Exactly solvable pieces for the spin-1/2 Heisenberg model on a modulated checkerboard lattice, J = (1, 1/3, 3/4, −2/3)

Spins 1/2 sit on an infinite checkerboard lattice with a periodic pattern of couplings. Its 2D cell has four sites (A, B1, B2, C), and B1(1,0) is B1 shifted by (1,0) cells. Each cell's twelve bonds form four symmetry classes:
class 1, J₁ = 1: A–B1, A–B1(1,0), A–B2, A–B2(0,1) (making a connected net)
class 2, J₂ = 1/3: B1–B2, B1–B2(−1,1) (making chains)
class 3, J₃ = 3/4: B1–C, B1–C(0,1), B2–C, B2–C(1,0) (making a connected net)
class 4, J₄ = −2/3: A–C, A–C(1,1) (making chains)
H = Σ J Sᵢ·Sⱼ counts each bond once, with ħ = 1. Bound the ground-state energy per site, e.

Decimal bounds are rounded outwards (lower ones down, upper ones up). Gaps and percentages come from the printed numbers.

Let cₖ be the mean of ⟨S·S⟩ over class k. The classes have 1, 1/2, 1 and 1/2 bonds per site, so e = c₁ + (1/6)c₂ + (3/4)c₃ − (1/3)c₄. An operator inequality on a small piece, averaged over its symmetry copies, constrains c₁, c₂, c₃ and c₄ in any state. Minimizing e under such constraints gives a lower bound. A piece's sites are numbered as listed, and a sum of spins shares its letter with its quantum number.

Single bonds allow −3/4 ≤ c₁, c₂, c₃, c₄ ≤ 1/4, so e ≥ −73/48, with the optimum c = (−3/4, −3/4, −3/4, 1/4).

Stars.
(a) On the four-arm star {A, B1, B2, B1(1,0), B2(0,1)}, K = S₂+S₃+S₄+S₅ and T = S₁+K give S₁·K = (1/2)T(T+1) − (1/2)K(K+1) − 3/8, with minimum −3/2 at (K, T) = (2, 3/2) (next −1 at (1, 1/2), then 0 at (0, 1/2)). Its four bonds of class 1 give 4c₁ ≥ −3/2, which the last optimum's −3 violates.
(b) The four-arm star {C, B1, B2, B1(0,−1), B2(−1,0)} has the levels of (a). Its four bonds of class 3 give 4c₃ ≥ −3/2, which the last optimum's −3 violates.
(c) On the six-arm star {B1, A, B2, C, A(−1,0), C(0,1), B2(−1,1)}, K = S₂+…+S₇ and T = S₁+K give S₁·K = (1/2)T(T+1) − (1/2)K(K+1) − 3/8, with minimum −2 at (K, T) = (3, 5/2) (next −3/2 at (2, 3/2), then −1 at (1, 1/2)). Its bonds 1–2, 1–5 (class 1), 1–3, 1–7 (class 2) and 1–4, 1–6 (class 3) give 2c₁ + 2c₂ + 2c₃ ≥ −2, which the last optimum's −9/2 violates.
By c₄ ≤ 1/4, (a), (b) and (c), e = (1/3)(−c₄) + (5/24)(4c₁) + (7/48)(4c₃) + (1/12)(2c₁ + 2c₂ + 2c₃) ≥ −1/12 − 5/16 − 7/32 − 1/6 = −25/32, now at c = (−3/8, −1/4, −3/8, 1/4).

Simplices.
(d) On the triangle {A, B1, B2}, T = S₁+S₂+S₃ gives S₁·S₂ + S₁·S₃ + S₂·S₃ = (1/2)T(T+1) − 9/8, with minimum −3/4 at T = 1/2 (next 3/4 at 3/2). Its bonds 1–2, 1–3 (class 1) and 2–3 (class 2) give 2c₁ + c₂ ≥ −3/4, which the last optimum's −1 violates.
By c₄ ≤ 1/4, (a), (b) and (d), e = (1/3)(−c₄) + (1/6)(4c₁) + (3/16)(4c₃) + (1/6)(2c₁ + c₂) ≥ −1/12 − 1/4 − 9/32 − 1/8 = −71/96, now at c = (−3/8, 0, −3/8, 1/4).

Complete multipartite pieces gain nothing, as c = (−3/8, 0, −3/8, 1/4) still satisfies both inequalities kept for these pieces: c₁ + c₂ + c₃ + c₄ ≥ −2, from equal weights on the square {A, B1, B2, C} (opposite corners first); and 2c₁ + 2c₃ ≥ −2, from equal weights on the square {A, C, B1, B2} (opposite corners first).

Pieces with weighted inner bonds.
(e) On the bow tie {A, B1, B2, B1(1,0), B2(0,1)}, K = S₂+S₃, L = S₄+S₅, M = K+L and T = S₁+M give 2S₁·M + S₄·S₅ + S₂·S₃ = T(T+1) − M(M+1) + (1/2)L(L+1) + (1/2)K(K+1) − 9/4, with minimum −5/2 at (K, L, M, T) = (0, 1, 1, 1/2) and (1, 1, 2, 3/2) (next −3/2 at (0, 0, 0, 1/2) and (1, 1, 1, 1/2)), up to swapping like groups of sites. Its bonds 1–2, 1–3, 1–4, 1–5 (class 1) and 2–3, 4–5 (class 2), counted with their weights, give 8c₁ + 2c₂ ≥ −5/2, which the last optimum's −3 violates.
By c₄ ≤ 1/4, (a), (b) and (e), e = (1/3)(−c₄) + (1/12)(4c₁) + (3/16)(4c₃) + (1/12)(8c₁ + 2c₂) ≥ −1/12 − 1/8 − 9/32 − 5/24 = −67/96, now at c = (−3/8, 1/4, −3/8, 1/4).

Trial states give upper bounds.
Put B1 and B2 down and A and C up in every cell. Then 4 of 4, 0 of 2, 4 of 4 and 0 of 2 bonds are antiparallel, so c = (−1/4, 1/4, −1/4, 1/4) and e ≤ −23/48 < −0.4791.
On each antiparallel bond, with i up and j down, now apply exp(−2iθ SˣᵢSʸⱼ), and write s = sin θ, u = cos θ. These gates commute, and a partner of spin S shortens a site's mean spin by u^(2S). Summing 2S over a site's partners gives m = 4. With g = uᵐ⁻¹, a gated bond's ⟨S·S⟩ is multiplied by gᵢgⱼ + s(gᵢ + gⱼ), and any other's by u^(2S) for each partner that its ends don't share:
  c₁ = −(1/4)u⁶ − (1/2)su³
  c₂ = (1/4)u⁴
  c₃ = −(1/4)u⁶ − (1/2)su³
  c₄ = (1/4)u⁴
At s = 0.26, c ≈ (−0.3197, 0.2173, −0.3197, 0.2173) and e ≤ −0.5956.

Each row keeps the pieces above it, except in the last column. Gaps run from the exact fractions above to the −0.5956 of the gated state, relative to its magnitude.
pieces added | inequalities kept for these pieces (the strongest for each left side) | e ≥ | gap | e ≥ from these and single bonds
single bonds | 8 | −1.5209 | 155% | −1.5209
stars | 25 | −0.7813 | 31% | −0.7813
simplices | 4 | −0.7396 | 24% | −0.9167
complete multipartite pieces | 2 | −0.7396 | 24% | −1.1459
pieces with weighted inner bonds | 133 | −0.6980 | 17% | −0.6980
The last column also rests on:
  c₂ + 2c₃ ≥ −3/4, from equal weights on the triangle {B1, B2, C}
  2c₂ + 8c₃ ≥ −5/2, from weights 2 (1–2, 1–3, 1–4, 1–5) and 1 (2–3, 4–5) on the bow tie {C, B1, B2, B1(0,−1), B2(−1,0)}
  for simplices, e = (17/24)(−c₂) + (1/3)(−c₄) + (1/2)(2c₁ + c₂) + (3/8)(c₂ + 2c₃) ≥ −17/96 − 1/12 − 3/8 − 9/32 = −11/12
  for complete multipartite pieces, e = (1/4)c₁ + (1/6)c₂ + (1/3)(−c₄) + (3/8)(2c₁ + 2c₃) ≥ −3/16 − 1/8 − 1/12 − 3/4 = −55/48
  for pieces with weighted inner bonds, e = (13/48)(−c₂) + (1/3)(−c₄) + (1/8)(8c₁ + 2c₂) + (3/32)(2c₂ + 8c₃) ≥ −13/192 − 1/12 − 5/16 − 15/64 = −67/96
Of the inequalities kept in all rows together, 155 aren't printed above, as no bound in the table needs them.

So −0.6980 ≤ e ≤ −0.5956. The gated state leaves slack 0.0327 in c₄ ≤ 1/4, 0.2212 in (a), 0.2212 in (b) and 0.3770 in (e). Multiplied by 1/3, 1/12, 3/16 and 1/12, that is 11%, 18%, 41% and 31% of the gap of 0.1024 (101% in all, owing to rounding). With e ≤ −0.5956, single bonds and the lettered inequalities force −0.375 ≤ c₁ ≤ −0.159; c₂ ≥ −0.432; −0.375 ≤ c₃ ≤ −0.238; c₄ ≥ −0.057.

Varying J₂ alone also uses:
  6c₁ + 4c₂ ≥ −5/2, from weights 2 (1–2, 1–3, 1–4, 1–5) and 1 (2–3, 4–5) on the bow tie {B1, A, B2, A(−1,0), B2(−1,1)}
  4c₂ + 6c₃ ≥ −5/2, from weights 2 (1–2, 1–3, 1–4, 1–5) and 1 (2–3, 4–5) on the bow tie {B1, B2, C, C(0,1), B2(−1,1)}
  2c₂ + 8c₃ ≥ −5/2, as above
  8c₁ + 6c₂ + 8c₃ + 2c₄ ≥ −9/2, from weights 3 (1–2, 1–3, 1–4, 1–5, 1–6, 1–7) and 1 (2–3, 2–4, 3–4, 5–6, 5–7, 6–7) on the 7-site piece {B1, A, B2, C, A(−1,0), C(0,1), B2(−1,1)}
The bound is then a broken line:
J₂ | optimal c | e ≥
0 to 7/8 | (−3/8, 1/4, −3/8, 1/4) | −71/96 + (1/8)J₂
7/8 to 5/4 | (−5/16, 0, −5/16, 1/4) | −121/192
5/4 to 35/24 | (−1/4, −1/4, −3/16, 1/4) | −91/192 − (1/8)J₂
35/24 to 2 | (−5/28, −5/14, −5/28, 1/4) | −19/48 − (5/28)J₂